Interpolating in the repulsion: masses 1.1, 1 and ∞ and charges −1, −1 and 1.1

In the 3D continuum (ħ = 1), three particles with masses 1.1, 1 and ∞ and charges −1, −1 and 1.1 have
H = 5p₁²/11 + p₂²/2 + 1/r₁₂ − 1.1/r₁₃ − 1.1/r₂₃.
E is the bottom of the spectrum, with particle 3 fixed.

Final and intermediate bounds are rounded outwards (lower ones down, upper ones up), with their coefficients rounded in the safe direction. Gaps come from the printed bounds.

1. Bazley's bound. Without 1/r₁₂ the ground state is exp(−1.21r₁₃ − 1.1r₂₃), at −0.6655 − 0.605 = −1.2705, and the next level is 0.45375 higher. That alone gives E ≥ −1.2705. The bare ground state has ⟨r₁₂⟩ = 3/2.42 + 3/2.2 − (3·1.21² + 7·1.21·1.1 + 3·1.1²)/(2·2.31³) ≤ 1.900, so by Cauchy–Schwarz 1/r₁₂ is at least 1/1.900 times its projector. That lifts this one state and leaves the next level where it is.
E ≥ −1.2705 + min(1/1.900, 0.45375) ≥ −0.8168. Let E(c) be the energy with c/r₁₂ as the repulsion. The same value −0.81675 already bounds E(0.863), since 0.45375·1.900 ≤ 0.863, so the rest of the repulsion has gone unused.

2. A coupling at which nothing binds. Below the threshold, the deeper atom's energy, E(c) would be an eigenvalue (HVZ theorem), with an eigenfunction ψ. Following Lieb, take the inner product of its equation with r₁₃ψ. The p₁² term is positive by Hardy's inequality, particle 2's atom minus E(c) is positive, and particle 1's attraction gives minus its coupling. Adding the same for r₂₃ψ, c⟨(r₁₃ + r₂₃)/r₁₂⟩ is less than the sum of the attractive couplings, and it is at least c by the triangle inequality. At c = 1.1 + 1.1 = 2.2 no eigenvalue can lie below the threshold, so E(2.2) = −0.6655.

3. Chords. E(c) is an infimum of linear functions, so it lies above its chords. More is true: after the best dilation a state has √(−⟨H⟩) = (net attraction)/(2√(kinetic energy)), which is linear in c, so their supremum √(−E) is convex and lies below its chords.
On the chord from c = 0 to 2.2, E = E(1) gives the far end the weight 1/2.2 = 5/11:
E ≥ −(6/11)·1.2705 − (5/11)·0.6655 = −0.9955,
E ≥ −((6/11)·√1.2705 + (5/11)·√0.6655)² ≥ −0.9715.
On the chord from c = 0.863 to 2.2, E = E(1) gives the far end the weight (1 − 0.863)/(2.2 − 0.863) = 137/1337:
E ≥ −(1200/1337)·0.81675 − (137/1337)·0.6655 ≥ −0.8013,
E ≥ −((1200/1337)·√0.81675 + (137/1337)·√0.6655)² ≥ −0.8006.

4. A trial state. Any state's mean energy bounds E from above. Put r₁₂ = x + y, r₁₃ = x + z, r₂₃ = y + z, with volume r₁₂r₁₃r₂₃ dx dy dz. For the weight exp(−αx − βy − γz), let Π = αβγ. In units of 1/Π³, the overlap (the integral of 1) is 2(α + β + γ)(αβ + αγ + βγ) − 4Π, and the integral of 1/r₁₂ is 2α²β² + (α + β + γ)Π. By parts, ψ = e^(−F) has ⟨p²⟩ = ⟨∇²F⟩/2. Between two exponentials with exponents a, b and a′, b′ at a particle, its p² gives (a + b)(a′ + b′) − (ab′ + a′b)(1 − cos θ), with θ the angle there, and the integral of 1 − cos θ₁ is 4α²(β + γ). Take ψ = φ + 0.9χ, with φ = exp(r₁₂ − 10r₁₃ − 4r₂₃) and χ = exp(2r₁₂ − 6r₁₃ − 10r₂₃).
φ² has (α, β, γ) = (18, 6, 28), Π = 3024 and overlap 2·52·780 − 4·3024 = 69024. 1/r₁₂ gives 2·108² + 157248 = 180576, 1/r₁₃ gives 2·504² + 157248 = 665280 and 1/r₂₃ gives 2·168² + 157248 = 213696.
Then p₁² gives −180576 + 10·665280 = 6472224 and p₂² gives −180576 + 4·213696 = 674208. The kinetic energy is (5/11)·6472224 + (1/2)·674208 = 3279024 and the net attraction is −180576 + 1.1·665280 + 1.1·213696 = 786297.6.
φχ has (α, β, γ) = (13, 11, 30), Π = 4290 and overlap 2·54·863 − 4·4290 = 76044. 1/r₁₂ gives 2·143² + 231660 = 272558, 1/r₁₃ gives 2·390² + 231660 = 535860 and 1/r₂₃ gives 2·330² + 231660 = 449460. The three 1 − cos θ give 27716, 20812 and 86400.
Then p₁² gives 36·76044 + 26·27716 = 3458200 and p₂² gives 24·76044 + 18·20812 = 2199672. The kinetic energy is (5/11)·3458200 + (1/2)·2199672 = 29389196/11 and the net attraction is −272558 + 1.1·535860 + 1.1·449460 = 811294.
χ² has (α, β, γ) = (8, 16, 32), Π = 4096 and overlap 2·56·896 − 4·4096 = 83968. 1/r₁₂ gives 2·128² + 229376 = 262144, 1/r₁₃ gives 2·256² + 229376 = 360448 and 1/r₂₃ gives 2·512² + 229376 = 753664.
Then p₁² gives −2·262144 + 6·360448 = 1638400 and p₂² gives −2·262144 + 10·753664 = 7012352. The kinetic energy is (5/11)·1638400 + (1/2)·7012352 = 46759936/11 and the net attraction is −262144 + 1.1·360448 + 1.1·753664 = 963379.2.
Relative to φ², the other two have the weights 1.8·(504/715)³ ≈ 0.6304432 and 0.81·(189/256)³ ≈ 0.3259497. The sums are about 144334.8 for the norm, 6348988 for the kinetic energy and 1611786 for the attraction.
Multiplying the exponents by λ gives ⟨H⟩ ≤ 43.988λ² − 11.166λ. At λ ≈ 0.1269, E ≤ −11.166²/(4·43.988) ≤ −0.7085.

Result: −0.8006 ≤ E ≤ −0.7085. Relative to the threshold's magnitude, 0.6655, the gaps are 84.4% (no repulsion), 16.3% (Bazley), 43.1% (chord from 0), 39.5% (its square-root form), 13.9% (chord from 0.863) and 13.8% (square-root chord from 0.863). A large basis gives −0.7127 (uncertified), 0.0879 above the lower bound and 0.0042 below the upper. The last particle's binding energy is between 0.043 and 0.1351.